A sum of squares for two coupled anharmonic coordinates

(a) A particle in two dimensions has H = −∇² + V with V = 4x⁴ + 4x³y + 9x²y² + y²/4 (ħ²/2m = 1). E₀ is its lowest energy. Enclose E₀ between a sum of squares and a Gaussian.
(b) As in (a), with V = 4x⁴ + 4x³y + 9x²y² + y².
(c) As in (a), with V = 4x⁴ + 4x³y + 9x²y² + 9y².

Bounds are rounded outwards (lower ones down, upper ones up). Gaps and percentages come from the rounded numbers as printed.

(a) For any real vector field W, H = ΣAᵢ†Aᵢ + U with Aᵢ = ∂ᵢ + Wᵢ and U = V + div W − |W|². So E₀ ≥ min U.

W = (x/2, y/2) has div W = 1 and |W|² = x²/4 + y²/4, so
  U = 4x⁴ + 4x³y + 9x²y² − x²/4 + 1
    = 4(x² + xy/2 − 1/32)² + 8(xy + 1/128)² + 2039/2048
and E₀ ≥ 2039/2048 > 0.99.

W = (3x/2, y/2) has div W = 2 and |W|² = 9x²/4 + y²/4, so
  U = 4x⁴ + 4x³y + 9x²y² − 9x²/4 + 2
    = 4(x² + xy/2 − 9/32)² + 8(xy + 9/128)² + 3367/2048
and E₀ ≥ 3367/2048 > 1.64.

Upper bound. Let ψ² be Gaussian with covariance C = [[α, κ], [κ, β]] and mean 0, so that its kinetic energy is tr C⁻¹/4. Here ⟨V⟩ = 12α² + 12ακ + 9αβ + 18κ² + β/4. With α = 1/5, β = 2/5 and κ = 0, E₀ ≤ (5/4 + 5/8) + (12/25 + 18/25 + 1/10) = 127/40 < 3.18.

So 1.64 ≤ E₀ ≤ 3.18, a gap of 51% of the zero-point energy. Numerically (uncertified) E₀ ≈ 3.040. On the same scale the lower bounds 0.99 and 1.64 miss it by 67% and 46%, and the upper by 4.6%.

(b) W = (x, y) has div W = 2 and |W|² = x² + y², so
  U = 4x⁴ + 4x³y + 9x²y² − x² + 2
    = 4(x² + xy/2 − 1/8)² + 8(xy + 1/32)² + 247/128
and E₀ ≥ 247/128 > 1.92.

W = (3x/2, y) has div W = 5/2 and |W|² = 9x²/4 + y², so
  U = 4x⁴ + 4x³y + 9x²y² − 9x²/4 + 5/2
    = 4(x² + xy/2 − 9/32)² + 8(xy + 9/128)² + 4391/2048
and E₀ ≥ 4391/2048 > 2.14.

Upper bound. Here ⟨V⟩ = 12α² + 12ακ + 9αβ + 18κ² + β. With α = 1/6, β = 1/3 and κ = 0, E₀ ≤ (3/2 + 3/4) + (1/3 + 1/2 + 1/3) = 41/12 < 3.42.

So 2.14 ≤ E₀ ≤ 3.42, a gap of 39% of the zero-point energy. Numerically (uncertified) E₀ ≈ 3.309. On the same scale the lower bounds 1.92 and 2.14 miss it by 42% and 35%, and the upper by 3.4%.

(c) W = (2x, 2y) has div W = 4 and |W|² = 4x² + 4y², so
  U = 4x⁴ + 4x³y + 9x²y² − 4x² + 5y² + 4
    = 4(x² + xy/2 − 1/2)² + 8(xy + 1/8)² + 5y² + 23/8
and E₀ ≥ 23/8 = 2.875.

W = (3x/2, 3y) has div W = 9/2 and |W|² = 9x²/4 + 9y², so
  U = 4x⁴ + 4x³y + 9x²y² − 9x²/4 + 9/2
    = 4(x² + xy/2 − 9/32)² + 8(xy + 9/128)² + 8487/2048
and E₀ ≥ 8487/2048 > 4.144.

Upper bound. Here ⟨V⟩ = 12α² + 12ακ + 9αβ + 18κ² + 9β. With α = 1/5, β = 3/20 and κ = −1/100, E₀ ≤ (375/299 + 500/299) + (12/25 − 3/125 + 1359/5000 + 27/20) < 5.005.

So 4.144 ≤ E₀ ≤ 5.005, a gap of 17% of the zero-point energy. Numerically (uncertified) E₀ ≈ 4.9685. On the same scale the lower bounds 2.875 and 4.144 miss it by 42% and 17%, and the upper by 0.73%.